Lehmann's bounds on two ¹E₂g levels of H₆⁴⁺ (regular hexagon, R = 2 bohr)

Two electrons move in the continuum around fixed nuclei: H(1), H(2), H(3), H(4), H(5) and H(6) go round a regular hexagon of side R, where R = 2. In atomic units Ĥ = h₁ + h₂ + 1/r₁₂, with h = −∇²/2 − 1/r_H(1) − 1/r_H(2) − 1/r_H(3) − 1/r_H(4) − 1/r_H(5) − 1/r_H(6). Energies omit the nuclear repulsion, 6·1/2 + 6·1/3.464 + 3·1/4 ≈ 5.482. The point group is D6h, with H(1) at (2.00, 0, 0) and the others placed by symmetry. In the sector ¹E₂g (transforming like x² − y²), the levels are E₀ ≤ E₁ ≤ …, with each multiplet counted once. Enclose the lowest few together.

Energy bounds are rounded outwards (lower ones and ρ down, upper ones up), and certified gaps are rounded up. The height above E₀ and its percentage come from the printed bounds.

The states of h below −0.92 are counted by the eigenvalues above 1 of its Birman–Schwinger kernel. Expanding that in 1224 Sturmians, with a bound on the rest, shows that eigenvalue number 24 is at most 0.964, so there are only 23: 4×a₁g + 3×e₁u + 2×e₂g + 3×a₂u + b₁u + e₁g + b₂u + e₂u. Gaussian orbitals |i⟩ approximate those, and e₁g + a₁g + b₁u + e₁u + b₂u more allow for correlation. Bounds on their residuals prove h ≥ Σ eᵢ|i⟩⟨i| − 0.92(1 − P), where P projects on all 30. These are the main ones used below, with their radius about the centre of charge and their e:

orbital | √⟨r²⟩ | e
1a₁g | 1.88 | −2.6537
1e₁u | 2.17 | −2.3469
1e₂g | 2.44 | −1.8955
1b₁u | 2.7 | −1.4984
2e₁u | 3.8 | −1.2375
1b₂u | 3.2 | −1.1973
2e₂g | 4.4 | −1.0123

Without repulsion a configuration has its bare energy, the sum of its e. A state with an electron outside P is only known to lie above −2.6537 − 0.92 = −3.5737, a ceiling on every bound from these orbitals. Bazley's projection restores part of the repulsion: by Cauchy–Schwarz, 1/r₁₂ is at least the operator that is (Q r₁₂ Q)⁻¹ on a set Q of configurations and 0 elsewhere, so that replacement lowers every level.

Alone in Q, a configuration is lifted by 1/⟨r₁₂⟩, which is less than its true ⟨1/r₁₂⟩, while the others stay at their bare energies. The lowest few are:

sector | configuration | bare | ⟨r₁₂⟩ | bare + 1/⟨r₁₂⟩ | ⟨1/r₁₂⟩
¹E₂g | (1e₁u)² | −2.3469 − 2.3469 = −4.6938 | 2.824 | −4.34 | 0.468
¹E₂g | 1a₁g 1e₂g | −2.6537 − 1.8955 = −4.5492 | 2.782 | −4.19 | 0.510
¹E₂g | 1e₁u 1b₁u | −2.3469 − 1.4984 = −3.8453 | 3.109 | −3.52 | 0.478
¹E₂g | (1e₂g)² | −1.8955 − 1.8955 = −3.7910 | 3.176 | −3.48 | 0.426
¹E₂g | 1a₁g 2e₂g | −2.6537 − 1.0123 = −3.6660 | 4.517 | −3.44 | 0.281
¹E₂g | 1e₁u 2e₁u | −2.3469 − 1.2375 = −3.5844 | 3.973 | −3.33 | 0.342
¹E₂g | 1e₁u 1b₂u | −2.3469 − 1.1973 = −3.5442 | 3.576 | −3.26 | 0.383

That projection supplies a ρ ≤ Eₙ. Take the lowest n Ritz functions ψ of K correlated Gaussians, with upper bounds λ and residuals r = (Ĥ − λ)ψ. If their matrix of (Ĥ − x)(Ĥ − ρ) has k negative eigenvalues, then at least k levels lie between x and ρ, so Eₙ₋ₖ > x. That is Lehmann's bound. Even with half its kinetic energy, h is certified to stay above −3.4. So with T the electrons' kinetic energy and any s > 0, Ĥ + c ≥ (T + s)/2 for c = 6.8 + s/2. Dividing the product by Ĥ + c gives a weighted bound, in which (ρ + c)μ takes the place of ‖r‖² when x is near λ, for a certified μ ≥ 2⟨r|(T + s)⁻¹|r⟩. For comparison, "one by one" estimates the gap from applying that to single functions from the top down, each taking as its ρ the better of the result for the level above and Bazley's bound on it.

¹E₂g has 5·2 (a₁g⊗e₂g) + 4·5/2 (e₁u⊗e₁u) + 4·2 (e₁u⊗b₁u) + 4·2 (e₁u⊗b₂u) + 2·3/2 (e₂g⊗e₂g) + 3·1 (a₂u⊗e₂u) + 2·3/2 (e₁g⊗e₁g) + 1·2/2 (e₂u⊗e₂u) = 46 configurations. With Q made from the lowest orbitals:

orbitals | size of Q | E₀ ≥ | E₁ ≥ | E₂ ≥
3 | 1 | −4.5492 | −4.3397 | −3.8453
5 | 3 | −4.3710 | −4.0802 | −3.8453
8 | 5 | −4.3658 | −4.0701 | −3.6660
13 | 10 | −4.3611 | −4.0666 | −3.6660
23 | 28 | −4.3602 | −4.0526 | ceiling
26 | 32 | −4.3599 | −4.0512 | ceiling
30 | 46 | −4.3575 | −4.0465 | ceiling

Take n = 2, ρ = −3.574, s = 1 and c = 7.3. In brackets is each Ritz value's gap to its weighted lower bound, with both rounded outwards:

K | λ₀ | λ₁ | seconds
4 | −4.314 (0.384) | −3.956 (0.673) | 0.5
8 | −4.342 (0.127) | −3.982 (0.418) | 1.2
16 | −4.3503 (0.0453) | −4.006 (0.111) | 3.1
32 | −4.3537 (0.0117) | −4.011 (0.027) | 8.9
64 | −4.3545 (0.0019) | −4.0121 (0.0052) | 28
128 | −4.35468 (0.00026) | −4.01235 (0.00072) | 110

At K = 128, the certified gaps compare with the estimates from the matrix's diagonal alone:

level | ‖r‖²/(ρ − λ) | unweighted gap | μ(ρ + c)/(ρ − λ) | weighted gap | one by one
E₀ | 0.0356/0.78068 ≈ 0.046 | 0.046 | 5.32×10⁻⁵·3.726/0.78068 ≈ 0.00025 | 0.00026 | 0.00051
E₁ | 0.0407/0.43835 ≈ 0.093 | 0.093 | 8.29×10⁻⁵·3.726/0.43835 ≈ 0.00070 | 0.00072 | 0.00070

level | leading configurations (uncertified) | best enclosure | height above E₀
E₀ | (1e₁u)² 72%, 1a₁g 1e₂g 27% | [−4.35494, −4.35468] | —
E₁ | 1a₁g 1e₂g 66%, (1e₁u)² 24% | [−4.01307, −4.01235] | [0.34161, 0.34259] (±0.14%)